Three-index conditions on a few orbitals: methyl hydroperoxide (CH₃OOH) with O1–O2 at 2.1 Å, (6e, 6o)

The model geometry is Cs, with these bond lengths in Å: C–O1 1.40; O1–O2 1.43; C–H1, C–H2 1.09; C–H3 1.09; O2–H4 0.97. Angles: O2–O1–C 109°, H3–C–O1 104°, H1–C–O1 111°, H4–O2–O1 102°. Dihedrals: H1–C–O1–O2 61°, O2–O1–C–H3 180°, H4–O2–O1–C 180°. From there O1–O2 is set to 2.1 Å, the pieces moving rigidly. H is the Coulomb Hamiltonian of 6 electrons in the 6 natural orbitals of a ¹A′ CASSCF/def2-SVP solution, with 10 inner orbitals (7 a′, 3 a″) kept full. This finite model is defined by its integrals in double precision, and its lower bounds say nothing about the continuum.

Orbitals (Cs labels; main atomic weights):
1 (a′): σ(C–H3); C 2p 41%, H3 1s 37%
2 (a′): σ(C–O1); O1 2p 56%, C 2p 33%
3 (a′): σ(O1–O2); O2 2p 51%, O1 2p 47%
4 (a′): σ*(O1–O2); O2 2p 48%, O1 2p 48%
5 (a′): σ*(C–O1); C 2p 42%, O1 2p 26%
6 (a′): σ*(C–H3); H3 1s 52%, C 2p 34%

The determinant Φ with occupations |222000⟩ lies at −189.5094 hartree. E is H's lowest singlet eigenvalue, in millihartree (mEh) from there, and −E will be called the correlation energy. On which orbitals must T1 and T2′ be imposed to mend the DQG lower bound?

Energy bounds are rounded outwards (lower ones down, upper ones up). The gaps and percentages that follow come from the printed numbers.

⟨H⟩ is linear in the one- and two-electron density matrices (the moments), so its minimum under conditions that every state obeys is a lower bound, here certified in interval arithmetic. The minimizing moments are called the optimum. With annihilators a, occupations n = a†a and their total N, ⟨B†B⟩ ≥ 0 for any linear combination B of monomials aa (D), a†a† (Q) or a†a (G). For aaa (T1) or a†aa (T2), the three-electron terms cancel in ⟨B†B + BB†⟩ ≥ 0. T2′ is ⟨B†B + CC†⟩ ≥ 0, where C is of type a†aa and B adds single annihilators to it. The moments are spin-invariant, and obey the sum rules ⟨X(N − 6)⟩ = ⟨XS_z⟩ = 0 for X = 1 or a†a.

Full CI (175 ¹A′ functions) gives a state Ψ with the leading weights |222000⟩ 0.740, |220200⟩ 0.236, |202020⟩ 0.0062, |022002⟩ 0.0043, |200220⟩ 0.0023, |211110⟩ 0.0022 and occupations 1.981, 1.975, 1.514, 0.487, 0.025, 0.018. Ψ proves E ≤ −196.2135 and is numerically exact, so a lower bound's gap to that is its own slack. DQG gives E ≥ −203.18 in 0.1 s, a gap of 6.9665 mEh, or 3.6% of the correlation energy.

Restricted to k orbitals, T1 and T2′ are matrices with one row for each operator, or k(2k² − k + 1) spin-adapted rows. The DQG optimum, with (uncertified) occupations 1.978, 1.970, 1.516, 0.485, 0.030, 0.021, violates them by over 10⁻⁵ on 6 of the 15 pairs, 20 of the 20 triples and 15 of the 15 quadruples of orbitals. An eigenvalue is the least value of a condition's mean square over B with coefficients of norm 1. Each line below adds the conditions on one of the most violated sets to DQG, or on all sets of a size at once, as separate matrices.
orbitals | rows | lowest eigenvalue | E ≥ | DQG gap closed
{2,4} | 14 | −0.0021 | −203.12 | 0.9%
{3,5} | 14 | −0.0014 | −203.14 | 0.6%
{2,4,6} | 48 | −0.0030 | −203.08 | 1.4%
{3,4,5} | 48 | −0.0030 | −202.88 | 4.3%
{1,3,5} | 48 | −0.0026 | −203.05 | 1.9%
{2,3,4,5} | 116 | −0.0088 | −201.17 | 29%
{1,3,4,5} | 116 | −0.0044 | −202.51 | 9.6%
{1,2,3,5} | 116 | −0.0043 | −202.41 | 11%
{1,2,4,5} | 116 | −0.0041 | −202.53 | 9.3%
all pairs | 210 | – | −203.08 | 1.4%
all triples | 960 | – | −202.18 | 14%
all quadruples | 1740 | – | −199.35 | 55%

Now grow the best of those quadruples, 2 [σ(C–O1)], 3 [σ(O1–O2)], 4 [σ*(O1–O2)] and 5 [σ*(C–O1)], by adding each time the orbital that exposes the lowest eigenvalue. The DQG optimum violates T1 on the set. Take B₁ = a₅↓a₅↑a₃↑ and B₂ = a₅↑a₄↓a₂↑ (braces are anticommutators).
rounded mean of | Ψ | DQG
{B₁†, B₁} = n₃↑n₅↑n₅↓ + (1−n₃↑)(1−n₅↑)(1−n₅↓) = 1 − n₃↑ − n₅↑ − n₅↓ + n₃↑n₅↑ + n₃↑n₅↓ + n₅↑n₅↓ | 0.2461 | 0.2458
{B₂†, B₂} = n₂↑n₄↓n₅↑ + (1−n₂↑)(1−n₄↓)(1−n₅↑) | 0.0023 | −0.0005
{B₁†, B₂} = −[n₅↑ + (1−n₅↑)]a†₃↑a†₅↓a₄↓a₂↑ = −a†₃↑a†₅↓a₄↓a₂↑ | 0.0123 | 0.0209
The last column's −0.0005 for B₂ is already impossible, and the cross term makes it worse. For B = B₁ − 7B₂, ⟨B†B + BB†⟩ = 0.2458 − 49×0.0005 − 14×0.0209 = −0.0713, against 0.1866 in Ψ.
The DQG optimum violates T2′ on the set. Take B₁ = a†₄↓a₅↓a₅↑ and B₂ = a†₃↑a₅↑a₂↑.
rounded mean of | Ψ | DQG
{B₁†, B₁} = (1−n₄↓)n₅↑n₅↓ + n₄↓(1−n₅↑)(1−n₅↓) = n₄↓ − n₄↓n₅↑ − n₄↓n₅↓ + n₅↑n₅↓ | 0.2460 | 0.2438
{B₂†, B₂} = n₂↑(1−n₃↑)n₅↑ + (1−n₂↑)n₃↑(1−n₅↑) | 0.0024 | −0.0006
{B₁†, B₂} = −[n₅↑ + (1−n₅↑)]a†₃↑a†₅↓a₄↓a₂↑ = −a†₃↑a†₅↓a₄↓a₂↑ | 0.0123 | 0.0209
The last column's −0.0006 for B₂ is already impossible, and the cross term makes it worse. For B = B₁ − 7B₂, ⟨B†B + BB†⟩ = 0.2438 − 49×0.0006 − 14×0.0209 = −0.0782, against 0.1914 in Ψ. With 116 rows on {2,3,4,5} (0.2 s), E ≥ −201.17: 29% of the DQG gap is closed.

Adding orbital 1 or 6 would expose an eigenvalue of −0.0059 or −0.0045, so 1 [σ(C–H3)] is next. The previous optimum violates T1 on the enlarged set. Take B₁ = a₅↑a₄↑a₁↑ and B₂ = a₅↑a₄↑a₂↑.
rounded mean of | Ψ | optimum
{B₁†, B₁} = n₁↑n₄↑n₅↑ + (1−n₁↑)(1−n₄↑)(1−n₅↑) = 1 − n₁↑ − n₄↑ − n₅↑ + n₁↑n₄↑ + n₁↑n₅↑ + n₄↑n₅↑ | 0.0080 | 0.0044
{B₂†, B₂} = n₂↑n₄↑n₅↑ + (1−n₂↑)(1−n₄↑)(1−n₅↑) | 0.0012 | 0.0009
{B₁†, B₂} = [n₄↑n₅↑ − (1−n₄↑)(1−n₅↑)]a†₁↑a₂↑ = −(1 − n₄↑ − n₅↑)a†₁↑a₂↑ | −0.0028 | −0.0033
In the last column the cross term's size exceeds the Cauchy–Schwarz limit √(0.0044×0.0009) = 0.0020. For B = B₁ + B₂, ⟨B†B + BB†⟩ = 0.0044 + 0.0009 − 2×0.0033 = −0.0013, against 0.0036 in Ψ.
The previous optimum violates T2′ on the enlarged set. Take B₁ = a†₃↓a₅↑a₁↑ and B₂ = a†₃↓a₅↑a₂↑.
rounded mean of | Ψ | optimum
{B₁†, B₁} = n₁↑(1−n₃↓)n₅↑ + (1−n₁↑)n₃↓(1−n₅↑) = n₃↓ − n₁↑n₃↓ + n₁↑n₅↑ − n₃↓n₅↑ | 0.0088 | 0.0056
{B₂†, B₂} = n₂↑(1−n₃↓)n₅↑ + (1−n₂↑)n₃↓(1−n₅↑) | 0.0013 | 0.0009
{B₁†, B₂} = [(1−n₃↓)n₅↑ − n₃↓(1−n₅↑)]a†₁↑a₂↑ = −(n₃↓ − n₅↑)a†₁↑a₂↑ | −0.0030 | −0.0037
In the last column the cross term's size exceeds the Cauchy–Schwarz limit √(0.0056×0.0009) = 0.0022. For B = B₁ + 2B₂, ⟨B†B + BB†⟩ = 0.0056 + 4×0.0009 − 4×0.0037 = −0.0056, against 0.0020 in Ψ. With 230 rows on {1,2,3,4,5} (0.4 s), E ≥ −199.55: 52% of the DQG gap is closed.

Orbital 6 [σ*(C–H3)] comes last. The previous optimum violates T1 on the enlarged set. Take B₁ = a₄↑a₃↑a₁↑ and B₂ = a₆↑a₅↑a₁↑.
rounded mean of | Ψ | optimum
{B₁†, B₁} = n₁↑n₃↑n₄↑ + (1−n₁↑)(1−n₃↑)(1−n₄↑) = 1 − n₁↑ − n₃↑ − n₄↑ + n₁↑n₃↑ + n₁↑n₄↑ + n₃↑n₄↑ | 0.0006 | 0.0006
{B₂†, B₂} = n₁↑n₅↑n₆↑ + (1−n₁↑)(1−n₅↑)(1−n₆↑) | 0.0005 | 0.0006
{B₁†, B₂} = [n₁↑ + (1−n₁↑)]a†₃↑a†₄↑a₆↑a₅↑ = a†₃↑a†₄↑a₆↑a₅↑ | 0.0000 | −0.0013
In the last column the cross term's size exceeds the Cauchy–Schwarz limit √(0.0006×0.0006) = 0.0006. For B = B₁ + B₂, ⟨B†B + BB†⟩ = 0.0006 + 0.0006 − 2×0.0013 = −0.0014, against 0.0011 in Ψ.
The previous optimum violates T2′ on the enlarged set. Take B₁ = a†₆↓a₄↑a₃↑ and B₂ = a†₆↓a₆↑a₅↑.
rounded mean of | Ψ | optimum
{B₁†, B₁} = n₃↑n₄↑(1−n₆↓) + (1−n₃↑)(1−n₄↑)n₆↓ = n₆↓ + n₃↑n₄↑ − n₃↑n₆↓ − n₄↑n₆↓ | 0.00134 | 0.00112
{B₂†, B₂} = n₅↑n₆↑(1−n₆↓) + (1−n₅↑)(1−n₆↑)n₆↓ | 0.00062 | 0.00074
{B₁†, B₂} = [(1−n₆↓) + n₆↓]a†₃↑a†₄↑a₆↑a₅↑ = a†₃↑a†₄↑a₆↑a₅↑ | 0.00000 | −0.00132
In the last column the cross term's size exceeds the Cauchy–Schwarz limit √(0.00112×0.00074) = 0.00091. For B = B₁ + B₂, ⟨B†B + BB†⟩ = 0.00112 + 0.00074 − 2×0.00132 = −0.00078, against 0.00196 in Ψ. With 402 rows on {1,2,3,4,5,6} (1.2 s), E ≥ −196.3854: 98% of the DQG gap is closed, and 0.1719 mEh (0.088% of the correlation energy) is left.

Leaving one orbital out loses part of the full gain, from DQG to T1 and T2′ on all orbitals:
orbital | occupation in Ψ | E ≥ | share of the full gain lost
1 [σ(C–H3)] | 1.981 | −200.07 | 54%
2 [σ(C–O1)] | 1.975 | −201.45 | 75%
3 [σ(O1–O2)] | 1.514 | −200.75 | 64%
4 [σ*(O1–O2)] | 0.487 | −200.89 | 66%
5 [σ*(C–O1)] | 0.025 | −201.39 | 74%
6 [σ*(C–H3)] | 0.018 | −199.55 | 47%

So 5 of the 6 orbitals, with 57% of the rows, bring 53% of what all 6 gain.